Stability against breakup of charges (+2, −2, +2, −1) of masses (2, 1.5, 1, 1) in a plane

Four point charges move in a continuous plane, with H = Σ pᵢ²/2mᵢ + Σᵢ<ⱼ qᵢqⱼ/rᵢⱼ and ħ = 1. Particles 1 to 4 have charges +2, −2, +2, −1 and masses 2, 1.5, 1, 1. E is the bottom of the spectrum, at zero total momentum. Labels such as 12 name groups of particles. Is there a bound state, and by how much?

All bounds are rounded outwards (lower ones down, upper ones up), with T and the required −V rounded up. Percentages come from the printed numbers and, except the first trial function's, are rounded down.

By the HVZ theorem the continuum starts at the lowest breakup into two fragments. A trial energy proves binding only against lower bounds on those. A fragment with no attraction counts as 0, and a pair with attraction −g/r and ν = 1/mᵢ + 1/mⱼ has −2g²/ν. Triples are bounded below by a verified local energy (Barta) or by their pairs. Upper bounds come from Gaussians or from their own breakups. Rounded outwards:
12: g = 4, ν = 7/6, energy [−27.429, −27.428]
14: g = 2, ν = 1.5, energy [−5.334, −5.333]
23: g = 4, ν = 5/3, energy −19.2
34: g = 2, ν = 2, energy −4
123: [−27.961, −27.803], at least 1.3% below its pair 12
124: [−27.500, −27.428], not shown to be below its pair 12
134: [−5.343, −5.333], not shown to be below its pair 14
234: [−19.263, −19.200], not shown to be below its pair 23

The breakups are:
fragments | their charges | energy
12 + 34 | 0, +1 | [−31.429, −31.428]
123 + 4 | +2, −1 | [−27.961, −27.803]
124 + 3 | −1, +2 | [−27.500, −27.428]
14 + 23 | +1, 0 | [−24.534, −24.533]
234 + 1 | −1, +2 | [−19.263, −19.200]
134 + 2 | +3, −2 | [−5.343, −5.333]
13 + 24 | +4, −3 | 0
The lowest is 12 + 34.

A first trial function is exp(−Σ aᵢⱼrᵢⱼ²), with a₁₂ = 18, a₁₄ = 0.026, a₂₃ = 0.061, a₃₄ = 1.6 and the rest zero. Its kinetic energy is Σaν ≈ (18 × 7/6 + 0.026 × 1.5 + 0.061 × 5/3 + 1.6 × 2) ≈ 24.3. Each ⟨1/r⟩ is √(2π/Ω), where Ω is the pair's resistance in a network of conductances aᵢⱼ: Ω₁₂ = 0.05550, Ω₁₃ = 11.58, Ω₁₄ = 11.82, Ω₂₃ = 11.55, Ω₂₄ = 11.80, Ω₃₄ = 0.6180. The potential energy is −4 × 10.64 + 4 × 0.7366 − 2 × 0.7291 − 4 × 0.7376 + 2 × 0.7297 − 2 × 3.189 ≈ −48.9. The total, about −24.6, is 22% short of −31.429.

Sums of such Gaussians, with every aᵢⱼ locally optimized as a random search adds terms, under a growing cap on their widths, give in ball arithmetic the upper bounds U. Margins are relative, and rounded down.
Gaussians | U | margin below −31.429 | seconds
1 | −24.6 | −21.8% | 0.08
3 | −30.1 | −4.23% | 0.3
8 | −31.2 | −0.729% | 0.7
20 | −32.013 | 1.85% | 1.5
60 | −32.315 | 2.81% | 3.3
200 | −32.347 | 2.92% | 12

U first passes −31.429 with 20 Gaussians. The system is bound, by at least 0.918. A separate splitting of H into triples gives E ≥ −35.29, so the binding energy is at most 3.87.

In the last trial state (⟨1/r⟩ is rounded so as to raise the energy, and ⟨r⟩ is uncertified):
pairs | qᵢqⱼ | ⟨1/r⟩ | ⟨r⟩ | ⟨r⟩ of the pair alone
12 | −4 | 12.464 | 0.170 | 0.146
13 | +4 | 3.0290 | 0.554 | –
14 | −2 | 3.2770 | 0.589 | 0.375
23 | −4 | 4.5270 | 0.516 | 0.208
24 | +2 | 2.8449 | 0.598 | –
34 | −2 | 3.9907 | 0.481 | 0.500
Its potential energy is thus V ≤ −64.693, and its kinetic energy is found to be T ≤ 20.804/m₁ + 22.434/m₂ + 4.4150/m₃ + 2.5753/m₄. For other masses the same state, best dilated, gives E ≤ −V²/(4T). That proves binding if it's below each breakup whose fragments don't have opposite charges, since a 1/r tail binds any that do. For example:
change | T | E ≤ | those breakups ≥ | verdict
m₁ × 0.8 | 34.949 | −29.93 | −28.78 (12 + 34) | bound
m₁ × 1.25 | 30.268 | −34.56 | −34.00 (12 + 34) | bound
m₂ × 0.8 | 36.088 | −28.99 | −28.00 (12 + 34) | bound
m₂ × 1.25 | 29.358 | −35.63 | −34.97 (12 + 34) | bound
m₃ × 0.8 | 33.453 | −31.27 | −30.99 (12 + 34) | bound
m₃ × 1.25 | 31.466 | −33.25 | −31.88 (12 + 34) | bound
m₄ × 0.8 | 32.993 | −31.71 | −30.99 (12 + 34) | bound
m₄ × 1.25 | 31.834 | −32.86 | −31.88 (12 + 34) | bound
At the original masses it's enough that −V ≥ 63.772 > √(4 × 32.349 × 31.429). The repulsions add up to at most 17.81 and can only raise thresholds, so they could all be 5.1% stronger.